Conditions for an energy difference from 2-RDM bounds: two Ga–Cl σ bonds and one lone pair of the molecule [F][Ga]([Cl])[Cl]

The molecule Cl₂FGa (SMILES [F][Ga]([Cl])[Cl], with its heavy atoms numbered from the left). Bond lengths in Å: Ga–Cl3, Ga–Cl4 2.08. We keep 6 electrons in 7 localized RHF/def2-SVP orbitals, and freeze the other 68. Filled in the mean field: 1 = σ(Ga–Cl3), 2 = σ(Ga–Cl4), 3 = p(Cl4). Empty: 4 = σ*(Ga–Cl3), 5 = σ*(Ga–Cl4), 6 = outer hybrid(Cl4), 7 = outer d(Cl4). Outer orbitals lie beyond the valence shells.

H = Σ h_pq E_pq + ½ Σ (pq|rs)(E_pq E_rs − δ_qr E_ps), where E_pq = a_p†a_q + b_p†b_q, and a and b annihilate up and down electrons. Our bounds are for this finite model, defined by these rounded integrals, with h_pq = h_qp, (pq|rs) = (qp|rs) = (rs|pq) and all others zero. Repulsion integrals under 12 were replaced by their mean field. All energies are in millihartree.
h11 = −2212, h22 = −2736, h33 = −2220, h44 = −1383, h55 = −1672, h66 = −1263, h77 = −1342, h12 = −35, h13 = 11, h14 = −22, h15 = −56, h23 = −2, h24 = 23, h25 = 174, h27 = 139, h34 = −4, h36 = 289, h45 = −180, h46 = −29, h47 = −22, h56 = 9, h57 = 28, h67 = 4
(11|11) = 608, (11|22) = 216, (11|33) = 171, (11|44) = 422, (11|55) = 236, (11|66) = 169, (11|77) = 173, (22|22) = 608, (22|33) = 459, (22|44) = 236, (22|55) = 422, (22|66) = 506, (22|77) = 487, (33|33) = 516, (33|44) = 190, (33|55) = 341, (33|66) = 516, (33|77) = 521, (44|44) = 355, (44|55) = 250, (44|66) = 188, (44|77) = 192, (55|55) = 355, (55|66) = 361, (55|77) = 355, (66|66) = 561, (66|77) = 526, (77|77) = 558
(14|14) = 77, (23|23) = 53, (25|25) = 77, (26|26) = 66, (27|27) = 53, (35|35) = 15, (36|36) = 89, (37|37) = 103, (45|45) = 12, (56|56) = 33, (57|57) = 18, (67|67) = 18
(11|14) = −76, (11|15) = −27, (11|24) = 24, (11|25) = 30, (11|34) = −12, (11|36) = −18, (11|45) = 17, (11|47) = 14, (22|14) = 30, (22|15) = 24, (22|24) = −27, (22|25) = −76, (22|27) = −87, (22|36) = −123, (22|45) = 17, (22|57) = 20, (33|14) = 19, (33|15) = 18, (33|24) = −22, (33|25) = −87, (33|34) = 27, (33|36) = −60, (33|57) = −19, (44|14) = −16, (44|24) = 15, (44|25) = 28, (44|27) = −13, (44|36) = −21, (55|14) = 28, (55|15) = 15, (55|25) = −16, (55|27) = −40, (55|36) = −62, (66|14) = 19, (66|15) = 19, (66|24) = −26, (66|25) = −110, (66|27) = −19, (66|34) = 27, (66|36) = −79, (66|45) = 13, (66|57) = −13, (77|14) = 20, (77|15) = 19, (77|24) = −24, (77|25) = −96, (77|34) = 28, (77|36) = −60, (77|45) = 13, (77|57) = −20
(23|26) = −53, (23|35) = −15, (23|37) = 52, (23|56) = 34, (25|27) = 12, (25|34) = −13, (25|36) = 32, (26|35) = 20, (26|37) = −43, (26|56) = −42, (27|36) = 25, (27|57) = −23, (35|37) = −14, (35|56) = −13, (37|56) = 37, (37|67) = −12

Let Δ be the energy of the lowest doublet with 5 electrons less that of the lowest singlet with 6, which is an ionization energy within these orbitals. The difference of two lower bounds only estimates Δ. A rigorous window takes each lower bound against the other state's upper bound, so its width is the sum of the two gaps. Which conditions narrow it? The variational 2-RDM (two-electron reduced density matrix) lower bound, or bootstrap, is a semidefinite program. Its unknowns are the one- and two-body moments (expectation values), and it minimizes ⟨H⟩ under conditions that the true state meets. The moments that it finds, the minimizer, need not be those of any state. They can be taken real, and averaged over spin rotations. For an open shell, averaging over rotations makes the program smaller but the bound weaker. We start with the sum rules ⟨N⟩ = 6, ⟨E_pq N⟩ = 6⟨E_pq⟩ and ⟨S²⟩ = 0 for the singlet, or ⟨N⟩ = 5, ⟨E_pq N⟩ = 5⟨E_pq⟩ and ⟨S²⟩ = ¾ for the doublet, and with ⟨O†O⟩ ≥ 0 for every O that removes two electrons (the P condition), adds two (Q) or moves one (G). At each step we try further conditions, going on to larger ones, up to a limit, if none gains much. We shortlist them by their results, and from that list keep for both states the cheapest that narrows the window at least two thirds as much as the best. Where a cost differs between the states we give the larger.

For orbital 1, say, α1 = a1†a1, β1 = b1†b1, α1′ = 1 − α1, n1 = E11, m1 = 2 − n1, S1 is its spin, and s1 and d1 project on single and double occupation. Numbers are computed in floating point unless they are called proved. Proved bounds are rounded outwards. Unproved energies and gains can be off by 1 in their last digit, as we round them so that they add up. Working uses the printed numbers, an expectation value given without working uses the unrounded moments, and a 0 may be a small number rounded.

The upper bounds come from trial states. Their main configurations are given as the number of electrons in each orbital, with their weights rounded down.
With 6 electrons, the lowest singlet eigenvector is at −9352.904, with 2220000 98.6%, 2200002 0.25%, 0222000 0.25%, 2020200 0.24%, 2110011 0.18%, 2200020 0.15%.
With 5 electrons, the lowest doublet eigenvector is at −8869.150, with 2210000 96.3%, 2110100 1.5%, 0212000 0.27%, 1210100 0.26%, 2110001 0.24%, 2200010 0.24%.
They put Δ at 483.754.

Step 1. P, Q and G leave gaps of 2.562 and 2.041. So the difference of the two lower bounds has an error of +0.521, and the window on Δ has width 4.603.

We look at the singlet. We show a few of the moments, rounded, in units of 10⁻⁴. We mostly pick ones that differ a lot from the trial state's, or that a test below depends on.
moment | meaning | trial state | minimizer
d7 | outer d(Cl4) doubly occupied | 29 | 36
m1m2 | holes in σ(Ga–Cl3) times holes in σ(Ga–Cl4) | 1 | 79
m1m3 | holes in σ(Ga–Cl3) times holes in p(Cl4) | 1 | 81
m1n4 | holes in σ(Ga–Cl3) times electrons in σ*(Ga–Cl3) | 102 | 115
m1n5 | holes in σ(Ga–Cl3) times electrons in σ*(Ga–Cl4) | 1 | 70
E62² | a pair from σ(Ga–Cl4) to outer hybrid(Cl4) | −416 | −577
E52E43 | electrons from σ(Ga–Cl4) to σ*(Ga–Cl4) and from p(Cl4) to σ*(Ga–Cl3) | 339 | 735
Against the trial state, the minimizer changes the terms of H that move no electrons by +3.31. Among the others, it saves most on moving a pair from σ(Ga–Cl4) to outer hybrid(Cl4) (−1.06), then two electrons from σ(Ga–Cl4) and p(Cl4) to σ*(Ga–Cl3) and σ*(Ga–Cl4) (−1.03), then a pair from σ(Ga–Cl4) to outer d(Cl4) (−0.70).
With K = n4 + n5 + n6 + n7 electrons excited, ⟨K(K − 1)⟩/⟨K⟩ would be 1 for double excitations alone. It is 1.01 in the trial state and 2.22 in the minimizer, whose excitations come in larger bunches.

To find the numbered tests, we scan thousands of simple inequalities at the minimizer, and pick a few that it breaks, favouring short ones with a large estimated gain.

(1) The spin of outer d(Cl4) can't pair fully with σ(Ga–Cl4) and p(Cl4) at once. They have spin j ≤ 1, and its product with a spin ½ is at least −(j + 1)/2. So S7·(S2 + S3) ≥ −s7.
⟨s7 + S2·S7 + S3·S7⟩ = 15 + (−7) + (−12) = −4, which is impossible. The trial state gives 3.8. Mixing in 4/7.8 ≈ 51% of the trial state would repair it, so alone it can close at most that much of the gap.

(2) X = α4 + α5 − α1′ takes integer values, so X(X − 1) ≥ 0.
⟨½X(X − 1)⟩ = ⟨α1′ − α1′α4 − α1′α5 + α4α5⟩ = 30 − 29 − 19 + 11 = −7, which is impossible. The trial state gives 0.8.

We look at the doublet.
moment | meaning | trial state | minimizer
m1m2 | holes in σ(Ga–Cl3) times holes in σ(Ga–Cl4) | 2 | 97
m1n5 | holes in σ(Ga–Cl3) times electrons in σ*(Ga–Cl4) | 30 | 86
m1n7 | holes in σ(Ga–Cl3) times electrons in outer d(Cl4) | 1 | 42
E72 | an electron from σ(Ga–Cl4) to outer d(Cl4) | −195 | −175
E52² | a pair from σ(Ga–Cl4) to σ*(Ga–Cl4) | −569 | −738
Against the trial state, the minimizer changes the terms of H that move no electrons by +2.63. Among the others, it saves most on moving a pair from σ(Ga–Cl4) to σ*(Ga–Cl4) (−1.30), then an electron from σ(Ga–Cl4) to outer d(Cl4) (−0.83), then a pair from σ(Ga–Cl4) to outer d(Cl4) (−0.66).

Erdahl's T1 condition is ⟨O†O + OO†⟩ ≥ 0 for any sum O of products of three annihilators. The three-body terms cancel. T2 is like T1, but for products of a creator followed by two annihilators. T2′ extends T2 by letting each of its two squares add its own single annihilators, on any of the same orbitals, to O. Braces limit O to some orbitals. Three sets in braces give the orbitals for each of O's three factors. We can ask that a few orbitals have a positive reduced density matrix, with only the electron numbers and spins that the other orbitals can complete. Its higher moments are new unknowns, shared with any other condition on those orbitals.
A condition's cost is its number of Lagrange multipliers: one for an equation or inequality, and r(r + 1)/2 for each spin block with r rows, which makes 3724 for P, Q and G. Its gain is the rise in the bound when we add it and solve again.
To search for good orbitals for a type of condition, we estimate the gains of many choices for one state, solve with up to three of the most promising, and list the best for that state. Other candidates may just take the orbitals of a numbered test. In all we solve with 16 conditions, and list 8.
condition | cost | singlet's gain | doublet's gain | error | width
(2) alone | 1 | 0.226 | 0.000 | +0.295 | 4.377
(1) alone | 1 | 0.025 | 0.000 | +0.496 | 4.578
T1 on {1}{2,4}{3,5} | 46 | 0.448 | 0.000 | +0.073 | 4.155
T2′ on {3,7} | 81 | 0.002 | 0.000 | +0.519 | 4.601
density matrix of {1,4,5} | 105 | 0.515 | 0.041 | +0.047 | 4.047
(1) for every choice of orbitals | 105 | 0.052 | 0.000 | +0.469 | 4.551
T2 on {2,3,5}†{1}{1,3,4} | 141 | 0.305 | 0.000 | +0.216 | 4.298
T1 on {1,2,4,5} | 220 | 0.314 | 0.012 | +0.219 | 4.277
We keep T1 on {1}{2,4}{3,5}, and the gaps become 2.114 and 2.041.

Step 2. The singlet has the larger gap. The unit is now 10⁻⁵.
moment | meaning | trial state | minimizer
d7 | outer d(Cl4) doubly occupied | 289 | 333
m1m3 | holes in σ(Ga–Cl3) times holes in p(Cl4) | 7 | 688
m3n4 | holes in p(Cl4) times electrons in σ*(Ga–Cl3) | 39 | 676
n4n5 | electrons in σ*(Ga–Cl3) times electrons in σ*(Ga–Cl4) | 41 | 519
E62² | a pair from σ(Ga–Cl4) to outer hybrid(Cl4) | −4164 | −5408
⟨K(K − 1)⟩/⟨K⟩ is 2.15, against 1.01 in the trial state.

The negative eigenvalues of the whole T1 matrix, over spin orbitals, add up to −3494 in those units, with most weight on products of the orbitals 257 (8%), 124 (7%), 235 (7%) and 256 (6%). Those of T2 add up to −21650, led by 3†25 (3%), 5†14 (2%), 3†14 (2%) and 6†25 (2%).

(3) X = α1′ + α5 − β4 takes integer values, so X(X − 1) ≥ 0.
⟨½X(X − 1)⟩ = ⟨β4 − α1′β4 + α1′α5 − β4α5⟩ = 294 − 281 + 112 − 138 = −13, which is impossible. The trial state gives 10.7. So alone it can close at most 13/23.7 ≈ 55% of the gap.

(4) This tests the amplitude for moving an electron from σ*(Ga–Cl4) to outer d(Cl4) with the T2 operators u = b7†a3a7, v = b6†a3a6 and w = b7†a3a5, writing (u,v) for ⟨u†v + vu†⟩.
(u,u) = ⟨α3α7β7′ + α3′α7′β7⟩ = ⟨α7 − α3′α7 + α3′β7 − α7β7⟩ = 426 − 400 + 314 − 333 = 7
(v,v) = ⟨α3α6β6′ + α3′α6′β6⟩ = ⟨α6 − α3′α6 + α3′β6 − α6β6⟩ = 377 − 308 + 234 − 234 = 69
(w,w) = ⟨α3α5β7′ + α3′α5′β7⟩ = ⟨α5 − α3′α5 + α3′β7 − α5β7⟩ = 453 − 188 + 314 − 61 = 518
(u,v) = ⟨−a6†b7†b6a7⟩ = 36
(u,w) = ⟨a7†a5 − a7†a5α3′ − a7†a5β7⟩ = −30 − (−101) − (−50) = 121
(v,w) = ⟨−a6†b7†b6a5⟩ = 3
For O = 4u − v − w, (O,O) = 16(7) + 69 + 518 − 8(36) − 8(121) + 2(3) = −551, which is impossible. The trial state gives 164. So alone it can close at most 551/715 ≈ 77% of the gap.

We solve with 28 conditions, and list 11. From a long list like this one we also drop some at random, but never the best of all for that state.
condition | cost | singlet's gain | doublet's gain | error | width
(4) alone | 1 | 0.088 | 0.000 | −0.015 | 4.067
(3) alone | 1 | 0.015 | 0.000 | +0.058 | 4.140
T2′ on {1,3} | 81 | 0.002 | 0.000 | +0.071 | 4.153
density matrix of {1,2,4} | 105 | 0.157 | 0.045 | −0.039 | 3.953
(3) for every choice of orbitals | 210 | 0.015 | 0.000 | +0.058 | 4.140
T1 on {2,5,6,7} | 220 | 0.102 | 0.000 | −0.029 | 4.053
T1 on {1,3,4,5} | 220 | 0.012 | 0.069 | +0.130 | 4.074
T1 on {1}{2,4,5}{1,3,4,6,7} | 417 | 0.156 | 0.014 | −0.069 | 3.985
T2 on {2,5,7}†{3,6}{2,5,7} | 837 | 0.400 | 0.221 | −0.106 | 3.534
T1 on {2,3,5,6,7} | 875 | 0.561 | 0.184 | −0.304 | 3.410
T1 on {5,6}{2,3,5,6,7}{3,4,5,6,7} | 1217 | 0.513 | 0.029 | −0.411 | 3.613
We keep T2 on {2,5,7}†{3,6}{2,5,7}, and the gaps become 1.714 and 1.820. The window is narrower, but the two errors cancel less well than before.

Step 3. The doublet has the larger gap. The unit is now 10⁻⁴.
moment | meaning | trial state | minimizer
m1m2 | holes in σ(Ga–Cl3) times holes in σ(Ga–Cl4) | 2 | 103
m1n5 | holes in σ(Ga–Cl3) times electrons in σ*(Ga–Cl4) | 30 | 82
m2n4 | holes in σ(Ga–Cl4) times electrons in σ*(Ga–Cl3) | 23 | 88
E52² | a pair from σ(Ga–Cl4) to σ*(Ga–Cl4) | −569 | −681
E52E43 | electrons from σ(Ga–Cl4) to σ*(Ga–Cl4) and from p(Cl4) to σ*(Ga–Cl3) | 62 | 261

We solve with 23 conditions, and list 9.
condition | cost | singlet's gain | doublet's gain | error | width
T1 on {1,3,4,5} | 220 | 0.025 | 0.065 | −0.066 | 3.444
T2′ on {1,2,4} | 606 | 0.042 | 0.038 | −0.110 | 3.454
T2′ on {1,2,3,5}†{1,2,4}{1,2,4} | 1159 | 0.110 | 0.083 | −0.133 | 3.341
T2′ on {5,6,7}†{2,3}{5,6,7} | 1252 | 0.259 | 0.000 | −0.365 | 3.275
T1 on {1,4}{2,3,4,5}{1,2,3,5,7} | 1264 | 0.191 | 0.178 | −0.119 | 3.165
density matrices of {1,2,3,4} and {2,3,6,7} | 1804 | 1.062 | 0.833 | −0.335 | 1.639
T1 on {1,2,3,5,6,7} | 2695 | 0.295 | 0.278 | −0.123 | 2.961
T2′ on {1,2,3,4} | 2928 | 0.109 | 0.212 | −0.003 | 3.213
T2′ on {2,3,4,7}†{1,4}{2,3,4,5} | 3034 | 0.076 | 0.155 | −0.027 | 3.303
We keep the density matrices of {1,2,3,4} and {2,3,6,7}, and the gaps become 0.652 and 0.987. The window is narrower, but the two errors cancel less well than before.

Step 4. The doublet has the larger gap.
moment | meaning | trial state | minimizer
m1 | holes in σ(Ga–Cl3) | 121 | 148
m1m2 | holes in σ(Ga–Cl3) times holes in σ(Ga–Cl4) | 2 | 46
m1n5 | holes in σ(Ga–Cl3) times electrons in σ*(Ga–Cl4) | 30 | 64
E52² | a pair from σ(Ga–Cl4) to σ*(Ga–Cl4) | −569 | −644
E52E43 | electrons from σ(Ga–Cl4) to σ*(Ga–Cl4) and from p(Cl4) to σ*(Ga–Cl3) | 62 | 178

We solve with 16 conditions, and list 8.
condition | cost | singlet's gain | doublet's gain | error | width
density matrices of {1,2,5}, {1,2,6}, {1,2,7} and {1,3,5} | 420 | 0.015 | 0.062 | −0.288 | 1.562
density matrix of {2,3,5,7} | 902 | 0.127 | 0.159 | −0.303 | 1.353
T2 on {2,4,5,7}†{3,6}{2,4,5,7} | 2608 | 0.069 | 0.220 | −0.184 | 1.350
T1 on {2,3,4,5,6,7} | 2695 | 0.304 | 0.100 | −0.539 | 1.235
T1 on {2,3,4}{1,2,3,6}{4,5,6,7} | 2793 | 0.130 | 0.032 | −0.433 | 1.477
T2′ on {2,4,5,7} | 2928 | 0.007 | 0.018 | −0.324 | 1.614
all of T1 | 6958 | 0.423 | 0.325 | −0.433 | 0.891
T2 on {2,4,5,7}†{2,3,5,6}{3,4,6,7} | 7706 | 0.123 | 0.264 | −0.194 | 1.252
We keep all of T1, and the gaps become 0.229 and 0.662. The window is narrower, but the two errors cancel less well than before.

Step 5. The doublet has the larger gap.
moment | meaning | trial state | minimizer
m1 | holes in σ(Ga–Cl3) | 121 | 139
m1m2 | holes in σ(Ga–Cl3) times holes in σ(Ga–Cl4) | 2 | 25
m1n5 | holes in σ(Ga–Cl3) times electrons in σ*(Ga–Cl4) | 30 | 48
E52² | a pair from σ(Ga–Cl4) to σ*(Ga–Cl4) | −569 | −610
E72² | a pair from σ(Ga–Cl4) to outer d(Cl4) | −413 | −453

We solve with 10 conditions, and list 4.
condition | cost | singlet's gain | doublet's gain | error | width
T1 on {1,2,3,4,5} | 875 | 0.000 | 0.000 | −0.433 | 0.891
density matrix of {2,4,5,7} | 902 | 0.021 | 0.145 | −0.309 | 0.725
T2′ on {2,4,5,7} | 2928 | 0.000 | 0.005 | −0.428 | 0.886
T2′ on {3,4,5,6,7}†{2,3,7}{2,3,5,6,7} | 7938 | 0.073 | 0.071 | −0.435 | 0.747
We keep the density matrix of {2,4,5,7}, and the gaps become 0.208 and 0.517.

In one more step we find no promising test that differs much from the earlier ones. We solve with 2 conditions, but the one that we would keep narrows the window by only 5%. We stop without it.

For comparison, P, Q and G would leave 0.792 and 1.339 with all of T1 at a cost of 6958, or 0.008 and 0.013 with all of T2′ at a cost of 74781.

For the member of the multiplet with Sz = S, which S₊ annihilates, instead of the average over rotations, P, Q and G alone would cost 10675 and leave an energy gap of 0.762 for the doublet.

For the conditions that we kept, the Lagrange multipliers write H as a constant plus terms with nonnegative expectation values (a sum-of-squares certificate, too long to print). Rounding them and the trial states, checking in exact arithmetic and rounding the result outwards proves −9353.114 ≤ E(singlet) ≤ −9352.904 and −8869.667 ≤ E(doublet) ≤ −8869.149.
So 483.237 ≤ Δ ≤ 483.965.